Four neutrons in the 0g9/2 shell with a schematic force: bounds on the lowest I = 8 level

Four neutrons occupy one j = 9/2 orbit, a finite basis of 10 states. In MeV,
H = 3 n₀ + n₂ + 2 n₄ − n₆,
where n_J counts the pairs of angular momentum J = 0, 2, …, 8. Bound E, the lowest of the two levels with total spin I = 8.

Bounds are rounded outwards (lower ones down, upper ones up), and the certificate's collected terms down. Gaps and percentages come from the printed numbers.

⟨H⟩ depends only on the mean n_J ≥ 0, so minimizing it under any conditions that every state obeys bounds E from below. There are 4·3/2 = 6 pairs, so E ≥ 6·(−1) = −6. Written as a sum over pairs, I² fixes X = 6 n₂ + 20 n₄ + 42 n₆ + 72 n₈ at I(I + 1) + 4·2·j(j + 1) = 72 + 198 = 270. These sum rules give −5.40, at n₆ = 27/5 and n₈ = 3/5.

The square of the rank-k multipole operator (k = 2, …, 9) can't be negative. Recoupled into pairs, it is G_k = 4 + 2 Σ R_k(J) n_J ≥ 0, with R_k(J) = −10{9/2 9/2 J; 9/2 9/2 k} (a 6j symbol). With v particles unpaired (the seniority), the quasi-spin Casimir gives n₀ = (4 − v)(8 − v)/20. The levels divide into 1 with v = 2 and 1 with v = 4, so n₀ ≤ 3/5.

Of these 9 inequalities the minimum violates two. Each step imposes the violated one that raises the bound most. Bounds come from the unrounded minima.
1. G₂ = 4 + (66 n₀ + 43 n₂ + n₄ − 32 n₆ − 12 n₈)/33 is −16/11 there. Imposing G₂ ≥ 0 gives E ≥ −3.85, at n₂ = 16/33, n₆ = 13/3 and n₈ = 13/11. In its place, G₆ (which was −0.70) would give −4.41.
2. G₆ = 4 + (858 n₀ − 416 n₂ + 328 n₄ − 365 n₆ − 75 n₈)/429 is −4/11 there. Imposing G₆ ≥ 0 gives E ≥ −3.69, at n₀ ≈ 0.125, n₂ ≈ 0.326, n₆ ≈ 4.38 and n₈ ≈ 1.17.
Now all 9 hold. For a certificate, subtract the conditions with rounded multipliers, collect terms, and give all 6 pairs the lowest coefficient:
H ≥ H − 0.962 G₂ − 0.455 G₆ − 0.00365 (X − 270)
≥ −4.683 + 0.166 n₀ + 0.165 n₂ + 1.549 n₄ + 0.166 n₆ + 0.166 n₈
≥ −4.683 + 6·0.165 ≥ −3.70. The unrounded certificate, which isn't printed, proves the stronger −3.69.
Leaving out one group at a time, the linear program falls to −5.40 without the even-rank G_k, and can spare seniority or the odd-rank G_k.

Trial states in this sector bound E from above. The one of seniority 2, with n_J ≈ 0.60, 0.55, 0.68, 1.58, 2.59, gives E ≤ 2.13. One of greatest G₂, with n_J ≈ 0.55, 0.46, 1.09, 1.17, 2.72, gives E ≤ 3.12. The best I = 8 vector in 5 determinants (8 ms), with n_J ≈ 0.23, 0.59, 0.51, 2.66, 2.01, gives E ≤ −0.36. The best vector's excess of 3.34 MeV over −3.70 comes from the certificate's terms (multiplier times value in the unrounded state), led by 0.962·1.93 for G₂ (56%), 0.455·1.66 for G₆ (23%) and 1.384·0.509 for n₄ (21%).

For O of the form a†a†a† (T1) or a†a†a (T2), the three-body terms of O†O + OO† ≥ 0 cancel, which leaves 22 matrix conditions on the n_J, of size ≤ 5. Step 2 violates seven, above all T2 at rank 5/2. That one implies 272 n₀ + 58 n₂ + 240 n₄ − 60 n₆ + 5 n₈ ≥ 0, where step 2 has −204, and this cut alone gives −1.91. With all 22, a minimum (uncertified) has n_J ≈ 0.09, 0.38, 0.61, 3.29, 1.63.
conditions | E ≥ | gap | time
sum rules | −5.40 | 241% | <1 ms
linear program | −3.69 | 159% | <1 ms
+ T1 | −2.84 | 119% | 10 ms
+ T2 | −1.42 | 51% | 40 ms
Gaps to the upper bound are shares of the 2.09 MeV of binding below 1.73, the mean energy of all states. So −1.42 ≤ E ≤ −0.36 MeV, with the lower bound from the T2 row, whose own certificate isn't printed.

Adding ⟨H⟩ ≤ −0.36 and extremizing each n_J encloses its mean in the true lowest state.
J | linear program | + T1, T2
0 | 0.00 to 0.60 | 0.00 to 0.60
2 | 0.00 to 1.58 | 0.14 to 1.06
4 | 0.00 to 1.35 | 0.13 to 1.18
6 | 1.93 to 4.49 | 2.30 to 3.31
8 | 1.13 to 2.49 | 1.63 to 2.23
An average state has n₆ = 26/15, so the lowest one has at least 1.3 times as many J = 6 pairs.